Boundary terms in a cluster bound for the site-dependent Hubbard model on a chain with four-rings and six sites per cell at n = 1

Spin-½ electrons move on an infinite one-dimensional lattice with sites A, B, C, D, E and F in each cell. Each cell's bonds, with the far end's cell offset in brackets, are of seven types:
  α: A–C
  β: A–E, E–A(1)
  γ: B–C
  δ: B–D, D–B(1)
  ζ: B–E, E–B(1)
  θ: D–F
  ι: E–F
Coordination numbers are 3 for A and D, 5 for B and E, and 2 for C and F.

  H = −Σ_bonds t T_ij + Σ_sites (U/2) q_i²,

with T_ij = Σ_σ (c†_iσ c_jσ + h.c.) and q_i = n_i − 1. Here t = 1; U = 0 on A, B and F; U = 8 on C, D and E. There is n = 1 electron per site, and e is the ground-state energy per site.

Take the clusters I = A0 B0 C0 D0 E0 and II = B0 D0 E0 F0 B1, with sites numbered 1 to 5 in that order. Sites are named by position, so B1 is site B of cell 1. Which equalities between the means of equivalent operators raise their lower bound on e most, starting from equal weights?

Bounds are rounded outwards (lower ones down, upper ones up). Gaps and percentages come from the printed numbers.

Averaging a ground state over the lattice's symmetries keeps its energy and gives equivalent terms equal means. So if a cluster operator h has the same total coefficient, for each type of term, as one cell of H, then 6e = ⟨h⟩, which is at least the lowest level λ of h over all sectors of particle number and Sᶻ. Particle–hole symmetry makes a chemical potential unnecessary. A cluster's means refer to the lowest state of h, or to a mixture if there are several. Cluster I has the bonds α 13, β 15, γ 23, δ 24, ζ 25. Cluster II has the bonds δ 12 25, ζ 13 35, θ 24, ι 34. Equal weights on all their symmetric copies give
  h on I = −(T_13 + T_23 + T_24 + T_25) − 2 T_15 + 4 q_3² + (8/3)(q_4² + q_5²),
  h on II = −0.5(T_12 + T_13 + T_25 + T_35) − (T_24 + T_34) + (4/3)(q_2² + q_3²),
and, adding the two λ, e ≥ −1.2174. The largest sector has 100 states. Some of the means that should agree are (uncertified)
  q_4² in I 0.201, q_2² in II 0.253;
  q_5² in I 0.342, q_3² in II 0.253;
  T_24 in I 1.486, T_12 in II 0.553.

Upper bounds come from trial states. Uncorrelated sites, filled at random so as to minimize just the on-site terms, have energy 0. A Hartree–Fock state (local spins up to 0.42, hardly any net spin) gives e ≤ −0.6628. Matrix-product states of bond dimension 16, 40 and 100 give e ≤ −0.7535, −0.7844 and −0.7948. A gap is the distance from a lower bound to −0.7948, relative to the energy 0.7948 gained over the uncorrelated sites.

If operators O₁ and O₂ are equivalent in the lattice, a multiple of O₁ − O₂ may be added to h, and the best one forces ⟨O₁⟩ = ⟨O₂⟩. Below, operators are averaged over the permutations generated by (1 5) in II. We write S_i for the spin at i, X_ij = Σ_σ (c†_iσ c_jσ + h.c.)(n_i,−σ − ½), Y_ij = Σ_σ (c†_iσ c_jσ + h.c.)(n_i,−σ − n_j,−σ)², S_ij = ½ c†_i σ c_j + h.c. (σ being the Pauli matrices) and R_kij = c†_k↑ c†_k↓ (c_i↓ c_j↑ + c_j↓ c_i↑) + h.c. For the five types of operator whose means disagree most, among simple ones on up to three orbitals, imposing just the most violated relation gives
  Y_24 in I − Y_12 in II, with mean 1.055: e ≥ −1.1837;
  T_24 in I − T_12 in II, with mean 0.933: e ≥ −1.1910;
  q_5² T_24 in I − q_3² T_12 in II, with mean 0.429: e ≥ −1.1945;
  S_1·S_2 in II − S_2·S_4 in I, with mean 0.412: e ≥ −1.1985;
  q_1² in II − q_2² in I, with mean 0.224: e ≥ −1.2174.
Each step below makes such trials and keeps the best, reoptimizing all coefficients. An arrow is a translation, and ~ another symmetry.
step | O₁ | O₂ | their sites | ⟨O₁⟩, ⟨O₂⟩ before | both after | lower bound | its rise as a share of the starting gap
1 | Y_24 in I | Y_12 in II | B0 D0 → B0 D0 | 1.397, 0.342 | 0.911 | −1.1837 | 8.0%
2 | q_2² in II | q_4² in I | D0 → D0 | 0.304, 0.096 | 0.201 | −1.1548 | 6.8%
3 | S_1·S_23 in II | S_2·S_45 in I | B0 D0 E0 → B0 D0 E0 | 0.200, −0.149 | −0.045 | −1.1292 | 6.1%
4 | X_32 in II | X_54 in I | E0 D0 → E0 D0 | 0.149, −0.004 | 0.048 | −1.1195 | 2.3%
5 | R_245 in I | R_123 in II | B0 D0 E0 → B0 D0 E0 | 0.128, 0.022 | 0.075 | −1.1170 | 0.6%
6 | X_23 in II | X_45 in I | D0 E0 → D0 E0 | 0.154, 0.043 | 0.095 | −1.1135 | 0.8%
7 | q_1 T_23 in II | q_2 T_45 in I | B0 D0 E0 → B0 D0 E0 | 0.009, −0.117 | −0.078 | −1.1113 | 0.5%
8 | T_25 in I | T_13 in II | B0 E0 → B0 E0 | 0.320, 0.202 | 0.263 | −1.1098 | 0.4%
9 | T_24 in I | T_12 in II | B0 D0 → B0 D0 | 1.076, 0.980 | 1.000 | −1.1070 | 0.7%

At step 2 the largest mismatch, 0.410 between T_25 in I and T_13 in II, would have gained 0.0053, against 0.0289 for the one kept. Steps 1, 3, 4, 5, 6 and 7 bring in operators that h did not contain. Rounded to three decimals, the final certificate adds to h
  0.27(Y_24 in I − Y_12 in II) + 1.792(q_2² in II − q_4² in I) + 0.372(S_1·S_23 in II − S_2·S_45 in I) + 0.704(X_32 in II − X_54 in I) + 0.214(R_245 in I − R_123 in II) + 0.693(X_23 in II − X_45 in I) + 0.106(q_1 T_23 in II − q_2 T_45 in I) + 0.214(T_25 in I − T_13 in II) + 0.349(T_24 in I − T_12 in II).
With 0, 1, 2, … electrons the lowest levels are about 7.54, 2.79, −1.22, −2.89, −4.027, −4.027, −4.027, −2.89, −1.22, 2.79, 7.54 on I; 4.46, 0.26, −2.29, −2.55, −2.615, −2.612, −2.615, −2.55, −2.29, 0.26, 4.46 on II. The proved minima give e ≥ [−4.0270 − 2.6146]/6 ≥ −1.1070.

Optimizing the weights of H's terms imposes 4 relations and gives −1.1338. Whole families, with P_ij = c†_i↑ c†_i↓ c_j↓ c_j↑ + h.c., add to that:
family | more relations | lower bound | share of that gap closed
+ X_ij | 2 | −1.1137 | 5.9%
+ q_k² T_ij | 2 | −1.1256 | 2.4%
+ q_i² q_j² | 3 | −1.1272 | 1.9%
+ S_i·S_j | 3 | −1.1272 | 1.9%
+ P_ij | 3 | −1.1284 | 1.6%
+ q_k² S_i·S_j | 3 | −1.1291 | 1.4%
+ q_i q_j | 3 | −1.1293 | 1.3%
+ S_k·S_ij | 1 | −1.1296 | 1.2%
+ Y_ij | 2 | −1.1297 | 1.2%
+ q_i² | 1 | −1.1336 | 0.1%
+ the families on up to two orbitals together | 17 | −1.1052 | 8.4%
+ the families on up to three orbitals together | 25 | −1.1024 | 9.3%
The first eight families' largest mismatches at the optimized weights are X_23 in II 0.143 against X_45 in I −0.065; q_4² T_25 in I 0.093 against q_2² T_13 in II −0.022; q_1² q_3² in II 0.157 against q_2² q_5² in I 0.086; S_2·S_4 in I −0.152 against S_1·S_2 in II −0.282; P_24 in I 0.144 against P_12 in II 0.074; q_5² S_2·S_4 in I −0.050 against q_3² S_1·S_2 in II −0.091; q_1 q_2 in II −0.074 against q_2 q_4 in I −0.144; S_1·S_23 in II 0.054 against S_2·S_45 in I −0.081.
The families R_kij and q_k T_ij, with two relations in all, gain next to nothing alone and have no row. The last row took 0.5 s from a warm start, and the nine chosen relations reach 96% of its gain over their starting point.

The gap 0.3076 of the best bound splits among the terms of H by the difference of their uncertified means:
term | coefficient per site | mean in the bound | in the best trial state | part of the gap
q_i² on C | 2/3 | 0.109 | 0.152 | 0.029
q_i² on D | 2/3 | 0.171 | 0.200 | 0.019
q_i² on E | 2/3 | 0.337 | 0.240 | −0.065
T_ij on α bonds | −1/6 | 0.296 | 0.723 | −0.071
T_ij on β bonds | −1/3 | 1.806 | 0.803 | 0.334
T_ij on γ bonds | −1/6 | 0.891 | 0.908 | −0.003
T_ij on δ bonds | −1/3 | 1.029 | 0.762 | 0.089
T_ij on ζ bonds | −1/3 | 0.218 | 0.284 | −0.022
T_ij on θ bonds | −1/6 | −0.049 | 0.801 | −0.142
T_ij on ι bonds | −1/6 | 1.841 | 1.002 | 0.140

Result: −1.1024 ≤ e ≤ −0.7948, a gap of 39%. The lower bound comes from adding the families on up to three orbitals together, by a separate certificate that is not shown. The best mean-field energy found, −0.6628, is too high by 0.1320 to 0.4396.